Interstitial ordering on the honeycomb lattice, with V₁, V₂ and W

The infinite honeycomb lattice consists of the integer points (x, y) with x − y not divisible by 3, with metric R² = x² + xy + y². Each site has an occupation n = 0 or 1, and H = Σ V nᵢnⱼ + Σ W nᵢnⱼnₖ, counting each pair once, with couplings labelled by symmetry class. The particles model guest atoms in one gallery of prismatic sites, ignoring any lower symmetry of the host. W acts on every image of the triangle (1,0), (2,0), (0,1) (3 per site).

class | R² | example | pairs per site
1 | 1 | (1,0) to (0,1) | 3/2
2 | 3 | (2,0) to (0,1) | 3

Bound the least energy per site E₀ at each filling θ from 0 to 1, for (V₁, V₂, W) = (20, 19, −9), (10, 9, −1), (4, 2, −1), (2, 1, 1) and (6, 1, −1).

With spatial averages θ = ⟨n⟩, P = ⟨nᵢnⱼ⟩ and T = ⟨nᵢnⱼnₖ⟩, the energy per site is E = (3/2)V₁P₁ + 3V₂P₂ + 3WT. An inequality that holds in every state of a small cluster can be averaged over all the cluster's symmetry images. That makes it a linear constraint on these moments in any configuration, periodic or not. Below, a, b, c, … are the values on a cluster's sites, in order, and brackets give the classes of their pairs. Coexisting domains of two structures attain the chord between their points (θ, E). Kanamori's method proves a chord to be E₀ by writing E minus the chord as a sum of nonnegative terms.

For (20, 19, −9), E = 30P₁ + 57P₂ − 27T. A search of periodic cells suggests these structures, with moments (θ, P₁, P₂, T):
I: the empty lattice; (0, 0, 0, 0); E = 0
II: particles only at (0,1), (2,1), with periods (2,2), (−2,4) (8-site 2×2 cell); (1/4, 0, 0, 0); E = 0
III: particles only where y ≡ 0 mod 3 (6-site √3×√3 cell); (1/3, 1/9, 0, 0); E = 10/3
IV: particles only where x + y ≡ 0 mod 2 (4-site cell); (1/2, 1/6, 1/6, 0); E = 29/2
V: vacancies only where x ≡ 0 mod 3 (6-site √3×√3 cell); (2/3, 4/9, 1/3, 2/9); E = 79/3
VI: the full lattice; (1, 1, 1, 1); E = 60

On the triangle a (1,0), b (2,0), c (0,1) [ab, ac in class 1; abc in T], ⟨ab(1−c) + ac(1−b)⟩ = 2P₁ − 2T, so L₁ = P₁ − T ≥ 0.
Chord I–II is exact, as E = 27L₁ + 3P₁ + 57P₂ ≥ 0.
On the centred triangle a (1,−1), b (1,0), c (2,0), d (0,1) [ab, bc, bd in class 1; ac, ad, cd in 2; abc, abd, bcd in T], L₂ = ⟨acd(1−b) + (1−a)(1−b)(1−c)(1−d)⟩ = 1 − 4θ + 3P₁ + 3P₂ − 3T ≥ 0.
Chord II–III is exact, as E − (40θ − 10) = 10L₂ + 27P₂ + 3T ≥ 0.
On (2,0), (0,1), (1,2) [all pairs in class 2], the integer N = a+b+c has ⟨N⟩ = 3θ and ⟨N²⟩ = 3θ + 6P₂, so (N−1)(N−2) ≥ 0 gives L₃ = 1 − 3θ + 3P₂ ≥ 0.
Chord III–IV is exact, as E − (67θ − 19) = 10L₂ + 9L₃ + 3T ≥ 0.
On (1,0), (2,0), (0,1) [ab, ac in 1; bc in 2; abc in T], L₄ = ⟨(1−a)(1−b)(1−c)⟩ = 1 − 3θ + 2P₁ + P₂ − T ≥ 0.
Chord IV–V is exact, as E − (71θ − 21) = 8L₂ + 10L₃ + 3L₄ ≥ 0.
On (2,0), (0,1) [in class 2], L₅ = ⟨(1−a)(1−b)⟩ = 1 − 2θ + P₂ ≥ 0.
Chord V–VI is exact, as E − (101θ − 41) = 8L₂ + 3L₄ + 30L₅ ≥ 0.

So at chemical potential μ the ground state has θ = 1/4 for 0 < μ < 40, θ = 1/3 for 40 < μ < 67, θ = 1/2 for 67 < μ < 71 and θ = 2/3 for 71 < μ < 101. A linear program at fixed θ also bounds E₀, starting from the range that the one-site moment leaves each term alone (Fréchet's inequalities). The table gives its bound at the θ of II, III, IV and V as larger clusters are admitted, and the worst gap there, relative to the 16/3 by which III beats a random arrangement with the same θ, which has E = 26/3.

θ | 1/4 | 1/3 | 1/2 | 2/3 | gap
each term alone (Fréchet) | −27/4 | −9 | −27/2 | 11 | 525%
plus L on ≤ 3 sites | 0 | 0 | 21/2 | 21 | 100%
plus L on ≤ 4 sites | 0 | 10/3 | 29/2 | 79/3 | 0

For (10, 9, −1), E = 15P₁ + 27P₂ − 3T. The candidates are:
I: θ = 0, E = 0
II: θ = 1/4, E = 0
III: θ = 1/3, E = 5/3
IV: θ = 1/2, E = 7
V: θ = 2/3, E = 15
VII: vacancies only at (0,1), (2,1), with periods (2,2), (−2,4) (8-site 2×2 cell); (3/4, 1/2, 1/2, 1/4); E = 81/4
VI: θ = 1, E = 39

Chord I–II is exact, as E = 3L₁ + 12P₁ + 27P₂ ≥ 0.
Chord II–III is exact, as E − (20θ − 5) = 5L₂ + 12P₂ + 12T ≥ 0.
Chord III–IV is exact, as E − (32θ − 9) = 5L₂ + 4L₃ + 12T ≥ 0.
On the centred triangle a (1,−1), b (1,0), c (2,0), d (0,1) [ab, bc, bd in 1; ac, ad, cd in 2], N = a+b+c+d has ⟨N⟩ = 4θ and ⟨N²⟩ = 4θ + 6P₁ + 6P₂, so (N−2)(N−3) ≥ 0 gives L₆ = 3 − 8θ + 3P₁ + 3P₂ ≥ 0.
Chord IV–V is exact, as E − (48θ − 17) = L₂ + 4L₃ + 4L₆ ≥ 0.
Chord V–VII is exact, as E − (63θ − 27) = 3L₄ + 15L₅ + 3L₆ ≥ 0.
On (1,0), (0,1) [in class 1], L₇ = ⟨(1−a)(1−b)⟩ = 1 − 2θ + P₁ ≥ 0.
Chord VII–VI is exact, as E − (75θ − 36) = 3L₄ + 24L₅ + 9L₇ ≥ 0.
So θ = 1/4 for 0 < μ < 20, θ = 1/3 for 20 < μ < 32, θ = 1/2 for 32 < μ < 48, θ = 2/3 for 48 < μ < 63 and θ = 3/4 for 63 < μ < 75. At θ = 1/2 the linear program's bound, with Fréchet's inequalities always kept, drops from 7 to 5 without L₃. No other single L matters there.

For (4, 2, −1), E = 6P₁ + 6P₂ − 3T. The candidates are:
I: θ = 0, E = 0
II: θ = 1/4, E = 0
IV: θ = 1/2, E = 2
V: θ = 2/3, E = 4
VI: θ = 1, E = 9

Chord I–II is exact, as E = 3L₁ + 3P₁ + 6P₂ ≥ 0.
Chord II–IV is exact, as E − (8θ − 2) = 2L₂ + 3T ≥ 0.
Chord IV–V is exact, as E − (12θ − 4) = L₂ + L₆ ≥ 0.
Chord V–VI is exact, as E − (15θ − 6) = 3L₄ + 3L₅ ≥ 0.
So θ = 1/4 for 0 < μ < 8, θ = 1/2 for 8 < μ < 12 and θ = 2/3 for 12 < μ < 15.

For (2, 1, 1), E = 3P₁ + 3P₂ + 3T. The candidates are:
I: θ = 0, E = 0
II: θ = 1/4, E = 0
IV: θ = 1/2, E = 1
VIII: vacancies only at (0,−1), (2,0), (0,1), (3,1), (5,1), (0,2), (1,3), (1,5), with periods (3,3), (−3,6) (18-site 3×3 cell); (5/9, 5/27, 8/27, 0); E = 13/9
IX: vacancies only where 2x − 5y ≡ 1, 2, 5, 13, 16, 17 mod 24 (16-site cell); (5/8, 1/4, 5/12, 1/24); E = 17/8
VII: θ = 3/4, E = 15/4
VI: θ = 1, E = 9

Chord I–II is exact, as E = 3P₁ + 3P₂ + 3T ≥ 0.
Chord II–IV is exact, as E − (4θ − 1) = L₂ + 6T ≥ 0.
Chord IV–VIII is exact, as E − (8θ − 3) = L₆ + 3T ≥ 0.
On a (2,−2), b (3,−2), c (0,−1), d (1,−1), e (3,−1), f (−1,0), g (1,0), k (2,0), l (−1,1), m (0,1), o (2,1), p (0,2), r (1,2), add these lines, whose means follow the arrows:
  3(b + f + r) − 2(a + c + e + l + o + p) → −3θ
  −2(ad + cd + ek + ko + lm + mp) − 4(dg + gk + gm) → −24P₁
  −(ae + bd + bk + cl + df + fm + kr + mr + op) → −9P₂
  am + ck + do + dp + em + kl − (af + bc + bo + er + fp + lr) → 0, in a further class 4, with R² = 7
  2(ap + co + el) − 2(bf + br + fr) → 0, in a further class 6, with R² = 12
  4(acd + dgk + dgm + eko + gkm + lmp) + 3(abe + adg + cdg + cfl + egk + gko + glm + gmp + opr) + 2(abd + bek + cdf + flm + kor + mpr) → 63T
Over 2¹³ states the least sum is −9, so L₈ = 3 − θ − 8P₁ − 3P₂ + 21T ≥ 0.
On a cluster of 13 sites, optimized weights (not listed), checked on all 2¹³ states, give L₉ = 4 − 5θ − 5P₁ − P₂ + 22T ≥ 0.
Chord VIII–IX is not proved: E − ((49/5)θ − 481/120) = (199/240)L₄ + (103/120)L₆ + (9/80)L₈ + (1/15)L₉ ≥ 0 falls 1/120 short, at moments (7/12, 5/24, 25/72, 1/72) for which no structure was found.
On the sites of L₄, ⟨b(1−a)(1−c) + c(1−a)(1−b)⟩ = 2θ − 2P₁ − 2P₂ + 2T, so L₁₀ = θ − P₁ − P₂ + T ≥ 0.
Chord IX–VII is exact, as E − (13θ − 6) = 2L₆ + 3L₁₀ ≥ 0.
Chord VII–VI is exact, as E − (21θ − 12) = 6L₅ + 6L₇ + 3L₁₀ ≥ 0.
So θ = 1/4 for 0 < μ < 4, θ = 1/2 for 4 < μ < 8 and θ = 3/4 for 13 < μ < 21. This leaves out the structures next to an unproved chord. At θ = 5/8 the linear program's bound drops from 17/8 to 67/34 without L₆. No other single L matters there.

For (6, 1, −1), E = 9P₁ + 3P₂ − 3T. The candidates are:
I: θ = 0, E = 0
II: θ = 1/4, E = 0
X: particles only where 2x − 5y ≡ 1, 2, 5, 13, 16, 17 mod 24 (16-site cell); (3/8, 0, 1/6, 0); E = 1/2
XI: particles only at (0,−4), (0,−1), (−4,0), (4,0), (8,0), (0,1), (2,1), (5,1), (1,3), (1,5), (0,7), (1,8), with periods (3,3), (−6,9) (30-site cell); (2/5, 0, 2/9, 0); E = 2/3
XII: particles only at (0,−4), (1,−3), (−1,−2), (2,−2), (−3,−1), (0,−1), (−2,0), (2,0), (0,1), (3,1), (5,1), (−2,2), (1,2), (−1,3), (2,3), (4,3), (0,4), (1,5), (3,5), (0,7), with periods (−4,8), (9,0) (48-site cell); (5/12, 0, 19/72, 0); E = 19/24
XIII: particles only at (0,−4), (1,−3), (−1,−2), (2,−2), (−3,−1), (0,−1), (4,−1), (6,−1), (−5,0), (−2,0), (2,0), (7,0), (−4,1), (0,1), (3,1), (5,1), (−2,2), (1,2), (6,2), (−4,3), (−1,3), (2,3), (4,3), (−3,4), (0,4), (−2,5), (1,5), (−1,6), (0,7), (2,7), with periods (−5,10), (8,5) (70-site cell); (3/7, 0, 31/105, 0); E = 31/35
XIV: particles only at (0,−8), (1,−7), (2,−6), (3,−5), (0,−4), (4,−4), (−2,−3), (1,−3), (5,−3), (−1,−2), (2,−2), (−3,−1), (0,−1), (4,−1), (6,−1), (−5,0), (−2,0), (2,0), (7,0), (−4,1), (0,1), (3,1), (5,1), (8,1), (−6,2), (−2,2), (1,2), (6,2), (−4,3), (−1,3), (2,3), (4,3), (−3,4), (0,4), (5,4), (−2,5), (1,5), (3,5), (−1,6), (0,7), (2,7), (1,9), with periods (−6,12), (9,6) (96-site cell); (7/16, 0, 23/72, 0); E = 23/24
XV: particles only where x − y ≡ 2 mod 3 (2-site cell); (1/2, 0, 1/2, 0); E = 3/2
VI: θ = 1, E = 9

Chord I–II is exact, as E = 3L₁ + 6P₁ + 3P₂ ≥ 0.
Chord II–X is exact, as E − (4θ − 1) = L₂ + 6P₁ ≥ 0.
On a (−1,0), b (1,0), c (2,0), d (−1,1), e (0,1), f (2,1), g (−2,2), k (0,2), l (1,2), add:
  −(c + l) − 3(a + b + d + e + g + k) → −20θ
  5de + 2(ad + be + cf + dg + ek + fl) + bc + kl → 19P₁
  2(ae + bd + dk + eg) + ag + bk + cl − (ce + el) → 9P₂
  ab + gk − 2ef → 0, in a further class 3, with R² = 4
  ak + bg − (cd + dl) → 0, in class 4
  ac + gl − 2df → 0, in a further class 5, with R² = 9
  −(ade + bcf + bde + deg + dek + fkl) → −6T
Over 2⁹ states the least sum is −6, so L₁₁ = 6 − 20θ + 19P₁ + 9P₂ − 6T ≥ 0.
Chord X–XI is exact, as E − ((20/3)θ − 2) = L₁ + (1/3)L₁₁ + (5/3)P₁ ≥ 0.
On a cluster of 15 sites, optimized weights (not listed), checked on all 2¹⁵ states, give L₁₂ = 14 − 45θ + 53P₁ + 18P₂ − 40T ≥ 0.
Chord XI–XII is exact, as E − ((15/2)θ − 7/3) = (1/6)L₁₂ + (1/6)P₁ + (11/3)T ≥ 0.
Chord XII–XIII is not proved: E − ((79/10)θ − 113/45) = (4/5)L₄ + (11/90)L₁₂ + (83/90)P₁ + (121/45)T ≥ 0 falls 1/90 short.
Chord XIII–XIV is not proved: E − ((122/15)θ − 353/135) = (19/15)L₄ + (13/135)L₁₂ + (184/135)P₁ + (286/135)T ≥ 0 falls 2/135 short.
Chord XIV–XV is not proved: E − ((26/3)θ − 77/27) = (7/3)L₄ + (1/27)L₁₂ + (64/27)P₁ + (22/27)T ≥ 0 falls 1/54 short, at moments (4/9, 0, 1/3, 0) for which no structure was found.
Chord XV–VI is exact, as E − (15θ − 6) = 3L₄ + 3L₇ ≥ 0.
So θ = 1/4 for 0 < μ < 4, θ = 3/8 for 4 < μ < 20/3 and θ = 2/5 for 20/3 < μ < 15/2. This leaves out the structures next to an unproved chord. At θ = 1/2 the linear program's bound drops from 3/2 to 17/12 without L₄. No other single L matters there.

The searches whose results were kept took 4 s.